Ground state of a quantum tree with five Dirichlet ends

The wires are AC, AD, EF, EH, JM of length 1; AB, BE, FG, FI, KL of length 2; HJ, HK, BO, GO, GO, JO, KO of length 4. On each, the Hamiltonian is −d²/dx². At an end marked O, ψ = 0. At the vertices A to M, ψ is continuous and its outgoing slopes add up to zero. Bound the lowest level λ₁.

Bounds are rounded outwards (lower ones down, upper ones up), and the tabulated energies are rounded up. Gaps come from the printed bounds.

The total length is 43, and cutting AB, AC, AD, FI, JM or KL would isolate a part from O, so rearrangement onto an interval with one free end gives λ₁ ≥ π²/7396 ≥ 0.00133.

The torsion function w solves −w″ = 1. Its vertex values, named after the vertices, obey Σ(own − neighbour's)/ℓ = Σℓ/2, summed over a vertex's wires, of lengths ℓ:

5A − B − 2C − 2D = 4
−2A + 5B − 2E = 16
−2A + 2C = 1
−2A + 2D = 1
−B + 5E − 2F − 2H = 4
−2E + 4F − G − I = 5
−F + 2G = 10
−4E + 6H − J − K = 18
−F + I = 2
−H + 6J − 4M = 18
−H + 4K − 2L = 20
−K + L = 2
−2J + 2M = 1

So (A, B, C, D, E, F, G, H, I, J, K, L, M) = (6500, 5480, 6585, 6585, 5840, 5488, 3594, 6032, 5828, 4716, 5056, 5396, 4801)/170.

wire | ℓ | w, with x from the first end | maximum | ∫w | ∫w²
AB | 2 | 650/17 − 2x − x²/2 | 650/17 at A | 71.1 | 2536.3
AC | 1 | 650/17 + x − x²/2 | 1317/34 at C | 38.6 | 1487.6
AD | 1 | 650/17 + x − x²/2 | 1317/34 at D | 38.6 | 1487.6
BE | 2 | 548/17 + 35x/17 − x²/2 | 584/17 at E | 67.3 | 2262.4
EF | 1 | 584/17 − 267x/170 − x²/2 | 584/17 at E | 33.4 | 1116.0
EH | 1 | 584/17 + 277x/170 − x²/2 | 35.48 at H | 35.0 | 1225.2
FG | 2 | 2744/85 − 777x/170 − x²/2 | 32.28 at F | 54.1 | 1483.6
FI | 2 | 2744/85 + 2x − x²/2 | 34.28 at I | 67.2 | 2260.7
HJ | 4 | 3016/85 + 11x/170 − x²/2 | 35.48 at x = 11/170 | 131.8 | 4362.9
HK | 4 | 3016/85 + 48x/85 − x²/2 | 35.64 at x = 48/85 | 135.8 | 4621.5
JM | 1 | 2358/85 + x − x²/2 | 28.24 at M | 28.1 | 788.2
KL | 2 | 2528/85 + 2x − x²/2 | 31.74 at L | 62.1 | 1932.0
BO | 4 | 548/17 − 103x/17 − x²/2 | 548/17 at B | 69.8 | 1565.9
GO | 4 | 1797/85 − 1117x/340 − x²/2 | 21.14 at G | 47.6 | 717.2
GO | 4 | 1797/85 − 1117x/340 − x²/2 | 21.14 at G | 47.6 | 717.2
JO | 4 | 2358/85 − 839x/170 − x²/2 | 27.74 at J | 60.8 | 1182.6
KO | 4 | 2528/85 − 462x/85 − x²/2 | 29.74 at K | 64.8 | 1346.5

For a positive function, the least value of −w″/w is a lower bound (Barta), so λ₁ ≥ 1/max w ≥ 0.02581. As a trial state, w gives λ₁ ≤ ∫w/∫w² ≈ 1053.7/31093, at most 0.03389.

A bound on λ₂ comes from the trace of the Green function. Between vertices it is the inverse R of the conductance matrix, and 85R has the lower triangle

A: 350
B: 180 180
C: 350 180 435
D: 350 180 350 435
E: 100 100 100 100 150
F: 80 80 80 80 120 164
G: 40 40 40 40 60 82 126
H: 80 80 80 80 120 96 48 164
I: 80 80 80 80 120 164 82 96 334
J: 40 40 40 40 60 48 24 82 48 211
K: 40 40 40 40 60 48 24 82 48 41 211
L: 40 40 40 40 60 48 24 82 48 41 211 381
M: 40 40 40 40 60 48 24 82 48 211 41 41 296

Setting ψ = 0 at all vertices lowers no level, and reduces Σ1/λₙ by T = Σℓ(Rᵤᵤ + Rᵤᵥ + Rᵥᵥ)/3 = (1420 + 1135 + 1135 + 860 + 434 + 434 + 744 + 1324 + 1828 + 1828 + 718 + 1606 + 720 + 504 + 504 + 844 + 844)/255 = 16882/255. It leaves the lowest levels π²/16 and π²/16. So 1/λ₁ ≤ T + 16/π², or λ₁ ≥ 0.01474, and 1/λ₂ ≤ T + 32/π² − 1/0.03389, or λ₂ ≥ 0.025. That fails to clear 0.03389.

Grounding one more vertex (ψ = 0 there) gives a lowest level of at most λ₂. The new torsion function peaks at 28.12 for A, 1106/45 for B, 29.42 for C, 29.42 for D, 18 for E, 22.99 for F, 1345/42 for G, 21.43 for H, 30.52 for I, 33.48 for J, 33.10 for K, 35.40 for L and 1292/37 for M. With E grounded it has A = 46/3, B = 28/3, C = 95/6, D = 95/6, F = 24/5, G = 37/5, H = 8, I = 34/5, J = 14, K = 16, L = 18, M = 29/2 and peaks at L, so Barta gives λ₂ ≥ 0.0555.

With more digits, the energy of w is 1053.70/31093.4 ≈ 0.033888, and its variance is 43/31093.4 − 0.033888² ≈ 0.0002345. Temple's bound is 0.033888 − 0.0002345/(0.0555 − 0.033888), so λ₁ ≥ 0.02303, no better than Barta's 0.02581. Each further step solves −v″ = w and replaces w by v. The table gives its energy and variance, and Temple's bound both with λ₂ ≥ 0.0555 and with λ₂ ≥ 0.0783, which an exact count of levels proves.

step | upper | variance | lower, with 0.0555 | with 0.0783 | smaller gap/upper | time so far
1 | 0.03389 | 0.0002345 | 0.02303 | 0.02860 | 16% | <1 ms
2 | 0.0333141 | 2.63×10⁻⁶ | 0.033195 | 0.033255 | 0.18% | 3 ms
3 | 0.03328927 | 1.93×10⁻⁷ | 0.0332805 | 0.0332849 | 0.013% | 5 ms
4 | 0.033286465 | 2.55×10⁻⁸ | 0.03328531 | 0.03328589 | 0.0017% | 8 ms